Two-electron density-matrix bounds for OF₂⁺ with O–F1 at 1.6 Å, (5e, 5o)

The model geometry is C2v, with these bond lengths in Å: each O–F 1.30. Angle: F1–O–F2 108°. From there O–F1 is set to 1.6 Å, the pieces moving rigidly. H is the Coulomb Hamiltonian of 5 electrons in the 5 natural orbitals of a ²A″ CASSCF/def2-SVP solution, with 10 inner orbitals (8 a′, 2 a″) kept full. This finite model is defined by its integrals in double precision, and its lower bounds say nothing about the continuum.

Orbitals (Cs labels; main atomic weights):
1 (a′): σ(O–F2); F2 2p 50%, O 2p 45%
2 (a′): σ(O–F1); O 2p 51%, F1 2p 43%
3 (a″): O 2pπ
4 (a′): σ*(O–F1); F1 2p 54%, O 2p 38%
5 (a′): σ*(O–F2); F2 2p 45%, O 2p 39%

The determinant Φ with occupations |22100⟩ and unpaired spins up lies at −272.6908 hartree. E is H's lowest doublet eigenvalue, in millihartree (mEh) from there, and −E will be called the correlation energy. How closely does each positivity condition bound E, and what does it forbid?

Energy bounds are rounded outwards (lower ones down, upper ones up). The gaps and percentages that follow come from the printed numbers, and are rounded down where marked ≥.

⟨H⟩ is linear in the one- and two-electron density matrices (the moments), so its minimum under conditions that every state obeys is a lower bound, here certified in interval arithmetic. The minimizing moments are called the optimum. With annihilators a, occupations n = a†a and their total N, ⟨B†B⟩ ≥ 0 for any linear combination B of monomials aa (D), a†a† (Q) or a†a (G). For aaa (T1) or a†aa (T2), the three-electron terms cancel in ⟨B†B + BB†⟩ ≥ 0. With S_z = S = 1/2, the sum rules are ⟨X(N↑ − 3)⟩ = ⟨X(N↓ − 2)⟩ = ⟨XS₊⟩ = 0 for X = 1 or a†a. They fix 3 ↑↑, 6 ↑↓ and 1 ↓↓ electron pairs, and 1, 6 and 3 hole pairs. The 273 distinct moments fill blocks of these sizes.
operators | A′ | A″
D, Q, ΔS_z = 0 | 17 | 8
D, Q, ΔS_z = ±1 | 6 | 4
G, ΔS_z = 0 | 34 | 16
G, ΔS_z = ±1 | 17 | 8
T1, ΔS_z = ±1/2 | 28 | 22
T1, ΔS_z = ±3/2 | 4 | 6
T2, ΔS_z = ±1/2 | 104 | 71
T2, ΔS_z = ±3/2 | 28 | 22

H couples Φ by V = 282 mEh to a function with occupations |20120⟩ that lies Δ = 722 above it, so those two alone reach about Δ/2 − √(V² + Δ²/4) = −97. Full CI (35 ²A″ functions) gives a state Ψ with the leading weights |22100⟩ 0.840, |20120⟩ 0.096, |02102⟩ 0.025, |21110⟩ 0.024, |11111⟩ 0.0043, |12101⟩ 0.0035 and occupations 1.931, 1.769, 1.000, 0.231, 0.068. Ψ proves E ≤ −158.8923 and is numerically exact, so a lower bound's gap to that is its own slack. Among cheaper upper bounds, CISD (26 functions) gives −149.2 and CISDT (34 functions) gives −151.1, with excitations counted by orbital occupations.

In the ladder, Pauli caps each spin orbital at one electron. An eigenvalue is the least value of a condition's mean square over B with coefficients of norm 1, and the last column has those below −10⁻⁵ of the next two conditions, at each optimum.
conditions | E ≥ | gap | gap over −E | seconds | eigenvalues
D | −1076 | 917.1077 | 577% | 0.03 | Q −1.3, G −3.6
D+Pauli | −831 | 672.1077 | 423% | 0.03 | Q −0.86, G −2.4
DQ | −308.2 | 149.3077 | 94% | 0.04 | G −0.49, T1 −0.22
DG | −165.07 | 6.1777 | 3.9% | 0.05 | Q −0.030, T1 −0.025
DQG | −163.46 | 4.5677 | 2.9% | 0.06 | T1 −0.011, T2 −0.017
DQG+T1 | −159.497 | 0.6047 | 0.38% | 0.1 | T2 −0.0012
DQG+T2 | −159.0223 | 0.1300 | 0.082% | 0.4 | T1 −0.00002
DQG+T1+T2 | −159.0128 | 0.1205 | 0.076% | 0.5 | –

D alone lets orbital 1 [σ(O–F2)] hold 2.32 electrons, and Pauli closes 27% of the D gap.

The D+Pauli optimum violates Q, for example on orbital 1 [σ(O–F2)]. For B = a†₁↑a†₁↓, B†B = (1−n₁↑)(1−n₁↓) = 1 − n₁↑ − n₁↓ + n₁↑n₁↓ has the mean 0.030 in Ψ, but −0.854 in that optimum. In all, Q closes 78% of the D+Pauli gap. Imposing this inequality alone gives E ≥ −691, or 27% of the gain from Q.

The DQ optimum violates G, for example on orbitals 1 [σ(O–F2)], 2 [σ(O–F1)], 4 [σ*(O–F1)] and 5 [σ*(O–F2)]. Take B₁ = a†₅↑a₁↑, B₂ = a†₄↓a₂↓ and B₃ = a†₁↓a₅↓.
rounded mean of | Ψ | DQ
B₁†B₁ = n₁↑(1−n₅↑) = n₁↑ − n₁↑n₅↑ | 0.963 | 0.893
B₂†B₂ = n₂↓(1−n₄↓) = n₂↓ − n₂↓n₄↓ | 0.875 | 0.888
B₃†B₃ = (1−n₁↓)n₅↓ = n₅↓ − n₁↓n₅↓ | 0.032 | 0.099
B₁†B₂ = a†₁↑a₅↑a†₄↓a₂↓ = −a†₁↑a†₄↓a₅↑a₂↓ | −0.002 | 0.002
B₁†B₃ = a†₁↑a₅↑a†₁↓a₅↓ = a†₁↑a†₁↓a₅↓a₅↑ | −0.168 | −0.326
B₂†B₃ = a†₂↓a₄↓a†₁↓a₅↓ = −a†₁↓a†₂↓a₅↓a₄↓ | 0.007 | 0.291
For B = B₁ − B₂ + 3B₃, the last column gives ⟨B†B⟩ = 0.893 + 0.888 + 9×0.099 − 2×0.002 − 6×0.326 − 6×0.291 = −1.034, against 1.080 in Ψ. In all, G closes 97% of the DQ gap. Imposing this 3×3 block alone gives E ≥ −293.2, or 10% of the gain from G. All of G on these 4 orbitals gives E ≥ −168.61, or 96% of that gain.

The DG optimum violates Q, for example on orbitals 1 [σ(O–F2)], 2 [σ(O–F1)] and 4 [σ*(O–F1)]. Take B₁ = a†₄↑a†₄↓, B₂ = a†₂↑a†₂↓ and B₃ = a†₁↑a†₁↓.
rounded mean of | Ψ | DG
B₁†B₁ = (1−n₄↑)(1−n₄↓) = 1 − n₄↑ − n₄↓ + n₄↑n₄↓ | 0.869 | 0.868
B₂†B₂ = (1−n₂↑)(1−n₂↓) = 1 − n₂↑ − n₂↓ + n₂↑n₂↓ | 0.101 | 0.103
B₃†B₃ = (1−n₁↑)(1−n₁↓) = 1 − n₁↑ − n₁↓ + n₁↑n₁↓ | 0.030 | 0.035
B₁†B₂ = a₄↓a₄↑a†₂↑a†₂↓ = a†₂↑a†₂↓a₄↓a₄↑ | −0.295 | −0.297
B₁†B₃ = a₄↓a₄↑a†₁↑a†₁↓ = a†₁↑a†₁↓a₄↓a₄↑ | −0.006 | −0.033
B₂†B₃ = a₂↓a₂↑a†₁↑a†₁↓ = a†₁↑a†₁↓a₂↓a₂↑ | 0.002 | −0.012
For B = B₁ + 3B₂ + 2B₃, the last column gives ⟨B†B⟩ = 0.868 + 9×0.103 + 4×0.035 − 6×0.297 − 4×0.033 − 12×0.012 = −0.123, against 0.128 in Ψ. In all, Q closes 26% of the DG gap. Imposing this 3×3 block alone gives E ≥ −164.85, or 14% of the gain from Q. All of Q on these 3 orbitals gives E ≥ −164.60, or 29% of that gain.

The DQG optimum violates T1, for example on orbitals 1 [σ(O–F2)], 2 [σ(O–F1)], 4 [σ*(O–F1)] and 5 [σ*(O–F2)]. Take B₁ = a₅↓a₅↑a₂↓ and B₂ = a₅↓a₄↑a₁↓ (braces are anticommutators).
rounded mean of | Ψ | DQG
{B₁†, B₁} = n₂↓n₅↑n₅↓ + (1−n₂↓)(1−n₅↑)(1−n₅↓) = 1 − n₂↓ − n₅↑ − n₅↓ + n₂↓n₅↑ + n₂↓n₅↓ + n₅↑n₅↓ | 0.142 | 0.137
{B₂†, B₂} = n₁↓n₄↑n₅↓ + (1−n₁↓)(1−n₄↑)(1−n₅↓) | 0.004 | 0.001
{B₁†, B₂} = [n₅↓ + (1−n₅↓)]a†₂↓a†₅↑a₄↑a₁↓ = a†₂↓a†₅↑a₄↑a₁↓ | 0.019 | 0.027
In the last column the cross term's size exceeds the Cauchy–Schwarz limit √(0.137×0.001) = 0.012. For B = B₁ − 4B₂, ⟨B†B + BB†⟩ = 0.137 + 16×0.001 − 8×0.027 = −0.063, against 0.054 in Ψ. In all, T1 closes 87% of the DQG gap. Imposing this 2×2 block alone gives E ≥ −163.31, or 3.8% of the gain from T1. All of T1 on these 4 orbitals gives E ≥ −159.803, or 92% of that gain.

The DQG optimum violates T2, for example on orbitals 1 [σ(O–F2)], 2 [σ(O–F1)], 4 [σ*(O–F1)] and 5 [σ*(O–F2)]. Take B₁ = a†₁↑a₅↑a₂↓ and B₂ = a†₁↑a₄↑a₁↓.
rounded mean of | Ψ | DQG
{B₁†, B₁} = (1−n₁↑)n₂↓n₅↑ + n₁↑(1−n₂↓)(1−n₅↑) = n₁↑ − n₁↑n₂↓ − n₁↑n₅↑ + n₂↓n₅↑ | 0.143 | 0.139
{B₂†, B₂} = (1−n₁↑)n₁↓n₄↑ + n₁↑(1−n₁↓)(1−n₄↑) | 0.005 | 0.001
{B₁†, B₂} = [(1−n₁↑) + n₁↑]a†₂↓a†₅↑a₄↑a₁↓ = a†₂↓a†₅↑a₄↑a₁↓ | 0.019 | 0.027
In the last column the cross term's size exceeds the Cauchy–Schwarz limit √(0.139×0.001) = 0.012. For B = B₁ − 4B₂, ⟨B†B + BB†⟩ = 0.139 + 16×0.001 − 8×0.027 = −0.061, against 0.071 in Ψ. In all, T2 closes 97% of the DQG gap. Imposing this 2×2 block alone gives E ≥ −163.43, or 0.7% of the gain from T2. All of T2 on these 4 orbitals gives E ≥ −159.422, or 91% of that gain.

The DQG+T1 optimum violates T2, for example on orbitals 1 [σ(O–F2)], 2 [σ(O–F1)], 3 [O 2pπ], 4 [σ*(O–F1)] and 5 [σ*(O–F2)]. Take B₁ = a†₃↑a₅↓a₃↓, B₂ = a†₄↑a₂↓a₁↓, B₃ = a†₄↑a₄↓a₁↓ and B₄ = a†₅↑a₅↓a₁↓, with {B₁†, B₂} = {B₁†, B₃} = 0.
rounded mean of | Ψ | DQG+T1
{B₁†, B₁} = (1−n₃↑)n₃↓n₅↓ + n₃↑(1−n₃↓)(1−n₅↓) = n₃↑ − n₃↑n₃↓ − n₃↑n₅↓ + n₃↓n₅↓ | 0.948925 | 0.947716
{B₂†, B₂} = n₁↓n₂↓(1−n₄↑) + (1−n₁↓)(1−n₂↓)n₄↑ | 0.845396 | 0.839621
{B₃†, B₃} = n₁↓(1−n₄↑)n₄↓ + (1−n₁↓)n₄↑(1−n₄↓) | 0.007700 | 0.007868
{B₄†, B₄} = n₁↓(1−n₅↑)n₅↓ + (1−n₁↓)n₅↑(1−n₅↓) | 0.004680 | 0.004655
{B₁†, B₄} = −[n₅↓ + (1−n₅↓)]a†₃↓a†₅↑a₃↑a₁↓ = −a†₃↓a†₅↑a₃↑a₁↓ | −0.050673 | −0.051660
{B₂†, B₃} = [n₁↓(1−n₄↑) − (1−n₁↓)n₄↑]a†₂↓a₄↓ = (n₁↓ − n₄↑)a†₂↓a₄↓ | −0.058352 | −0.058156
{B₂†, B₄} = [n₁↓ + (1−n₁↓)]a†₂↓a†₅↑a₅↓a₄↑ = a†₂↓a†₅↑a₅↓a₄↑ | 0.000539 | 0.000377
{B₃†, B₄} = [n₁↓ + (1−n₁↓)]a†₄↓a†₅↑a₅↓a₄↑ = a†₄↓a†₅↑a₅↓a₄↑ | −0.002403 | −0.002714
For B = 5B₁ + 4B₂ + 60B₃ + 86B₄, the last column gives ⟨B†B + BB†⟩ = 25×0.947716 + 16×0.839621 + 3600×0.007868 + 7396×0.004655 − 860×0.051660 − 480×0.058156 + 688×0.000377 − 10320×0.002714 = −0.211568, against 3.566873 in Ψ. In all, T2 closes 80% of the DQG+T1 gap. Imposing this 4×4 block alone gains next to nothing.

The optima's moments, here and above, are uncertified. In this selection, n with no arrow counts both spins, and S is an orbital's spin.
rounded mean of | Ψ | DQG+T1+T2 | DQG+T1 | DQG | DQ
n₁ | 1.931 | 1.931 | 1.930 | 1.926 | 1.794
n₂ | 1.769 | 1.769 | 1.768 | 1.764 | 1.785
n₃ | 1.000 | 1.000 | 1.000 | 1.000 | 1.000
n₄ | 0.231 | 0.231 | 0.232 | 0.236 | 0.215
n₅ | 0.068 | 0.068 | 0.069 | 0.074 | 0.206
a†₄↑a†₄↓a₂↓a₂↑ | −0.295 | −0.295 | −0.295 | −0.297 | −0.324
a†₅↑a†₅↓a₁↓a₁↑ | −0.168 | −0.168 | −0.168 | −0.173 | −0.326
a†₄↑a†₄↓a₁↓a₁↑ | −0.006 | −0.006 | −0.006 | 0.004 | −0.009
S₃·S₄ | −0.013 | −0.013 | −0.013 | −0.014 | −0.002
S₂·S₃ | −0.013 | −0.013 | −0.012 | −0.013 | −0.003

So −159.0128 ≤ E ≤ −158.8923. CISD provably holds at least 149.2/163.46 ≥ 91.2% of the correlation energy by DQG, and 149.2/159.0128 ≥ 93.8% by DQG+T1+T2.